Delsarte–Yudin bounds for 57 pure states on ℂP² with the Riesz repulsion 1/√r

N = 57 pure states of a system with 3 levels act as classical particles. Unit vectors x and y have the distance r = √(1 − |⟨x,y⟩|²). The energy E sums 1/√r over all 1596 pairs, and E₀ is its minimum.

Bounds are rounded outwards (lower ones down, upper ones up). Gaps come from the printed bounds, and shares of the gap are rounded so that they add up.

With t = |⟨x,y⟩|², a pair has f(t) = 1/(1 − t)^(1/4). The zonal polynomials of ℂP² are P₁ = (3t − 1)/2, P₂ = (10t² − 8t + 1)/3, P₃ = (35t³ − 45t² + 15t − 1)/4, P₄ = (126t⁴ − 224t³ + 126t² − 24t + 1)/5, P₅ = (462t⁵ − 1050t⁴ + 840t³ − 280t² + 35t − 1)/6, … By the addition theorem, each structure factor S_k = 1 + (2/57) Σ_pairs P_k(t) is a sum of squares. For h = Σ c_k P_k,
E = 1624.5 c₀ − 28.5 h(1) + Σ_pairs (f − h) + 28.5 Σ_(k≥1) c_k S_k,
so E₀ ≥ 1624.5 c₀ − 28.5 h(1) if h ≤ f and c₁, c₂, … ≥ 0.

Where should h touch f? The uniform moments are ⟨t^j⟩ = 1/3, 1/6, 1/10, 1/15, 1/21, … If S₁ to S_m vanished, a particle's 56 partners would have Σ t^j = 57⟨t^j⟩ − 1 = 18, 17/2, 47/10, 14/5, 12/7, … up to j = m. Rule m, the Gauss or Radau quadrature for these sums, puts w partners at each root t of a polynomial. As f's derivatives are nonnegative, its Hermite interpolant there is an h ≤ f. Each has c_k ≥ 0, and proves E₀ ≥ 28.5 Σ w f. The last column is the rule's own 1 + Σ w P_(m+1)(t), which no real configuration can make negative. All entries are calculated from the unrounded t and w.
m | polynomial | t (w) | f(t) | lower bound | S_(m+1)
1 | 28t − 9 | 9/28 (56) | 1.102 | 1758.4 | −9.0
2 | t(36t − 17) | 0 (17.88), 17/36 (38.12) | 1.000, 1.173 | 1784.2 | −6.0
3 | 160t² − 116t + 13 | 0.139 (33.13), 0.586 (22.87) | 1.038, 1.247 | 1792.83 | −2.1
4 | t(65t² − 55t + 9) | 0 (7.39), 0.222 (30.68), 0.624 (17.93) | 1.000, 1.065, 1.277 | 1794.314 | 0.32
At m = 5, 245t³ − 195t² + 25t + 1 has a root outside (0, 1). Rule 4 has S₆ = 4.7, S₇ = −1.3, S₈ = 0.77, S₉ = 1.0, S₁₀ = 1.6.

For an explicit h of degree 4, round the nodes to 0, 0.2, 0.2, 0.6, 0.6 (doubled where h is tangent). Calculated unrounded and shown to 6 decimals, f's divided differences are
order 0: 1, 1.057371, 1.057371, 1.257433, 1.257433
order 1: 0.286856, 0.330429, 0.500155, 0.785896
order 2: 0.217861, 0.424317, 0.714351
order 3: 0.344094, 0.725085
order 4: 0.634985
h = 1 + 0.286856t + 0.217861t(t − 0.2) + 0.344094t(t − 0.2)² + 0.634985t(t − 0.2)²(t − 0.6)
= 1 + 0.241808t + 0.258019t² − 0.290892t³ + 0.634985t⁴
= 1.136849 + 0.375979 P₁ + 0.210128 P₂ + 0.095768 P₃ + 0.025198 P₄.
Here f − h = t(t − 0.2)²(t − 0.6)² f⁽⁵⁾(ξ)/120 ≥ 0, h(1) = 1.84392 and E₀ ≥ 1794.25.

Rule 4 violates S₇ ≥ 0. Linear programs go further, with h ≤ f proved in interval arithmetic.
degree | k > 4 held at S_k ≈ 0 | nearest shells t (w) with w ≥ 0.01, uncertified | lower bound | next S_k ≤ −0.002 (k ≤ 18) | seconds
7 | 7 | 0.022 (9.69), 0.237 (28.84), 0.628 (17.47) | 1794.380 | S₈ = −0.49 | 0.04
8 | 7, 8 | 0.086 (7.65), 0.25 (26.04), 0.629 (17.22) | 1794.406 | – | 0.06

The best of 1000 numerical descents has, numerically, 15 kinds of site, with t from 2×10⁻⁵ to 0.703. Its verified energy gives 1794.406 ≤ E₀ ≤ 1794.705. Random positions average 1824.00, so the correlation energy (the amount that the upper bound saves) is 29.30. Relative to the correlation energy, the gap is 124% at degree 1, 36% at 2, 6.4% at 3, 1.3% at 4, 1.1% at 7 and 1.0% at 8.

Of the remaining gap of 0.299, Σ (f − h) supplies 58.0% (all shares are uncertified, and from unrounded values). Here the trial's pairs are assigned to the relaxed optimum's nearest shell in t:
r | partners, relaxed | partners, trial | share of gap
0.609 | 17.2 | 16.74 | 42.9%
0.866 | 26.0 | 23.47 | 14.0%
0.956 | 7.65 | 10.21 | 0.6%
1.000 | 5.09 | 5.58 | 0.5%
The S_k supply 42.0%. Forbidding P_k at degree 8 adds the last column to the relative gap. A 0 means zero within the solvers' tolerance.
k | c_k | relaxed S_k | trial S_k | share of gap | loss
1 | 0.378 | 0 | 6.1×10⁻⁶ | under 0.1% | 539%
2 | 0.215 | 0 | 0.00025 | 0.5% | 103%
3 | 0.101 | 0 | 0.0026 | 2.5% | 32%
4 | 0.0284 | 0 | 0.022 | 6.0% | 4.2%
5 | 0 | 0.65 | 1.2 | 0% | 0
6 | 0 | 3.7 | 2.5 | 0% | 0
7 | 0.00395 | 0 | 0.54 | 20.3% | 0.31%
8 | 0.00225 | 0 | 0.59 | 12.7% | 0.090%

No slack term can exceed the gap, so a ground state has every r ≥ 0.24 (by interval bounds on the last f − h; the trial's least is 0.545) and S₁ ≤ 0.299/(28.5c₁) ≤ 0.028.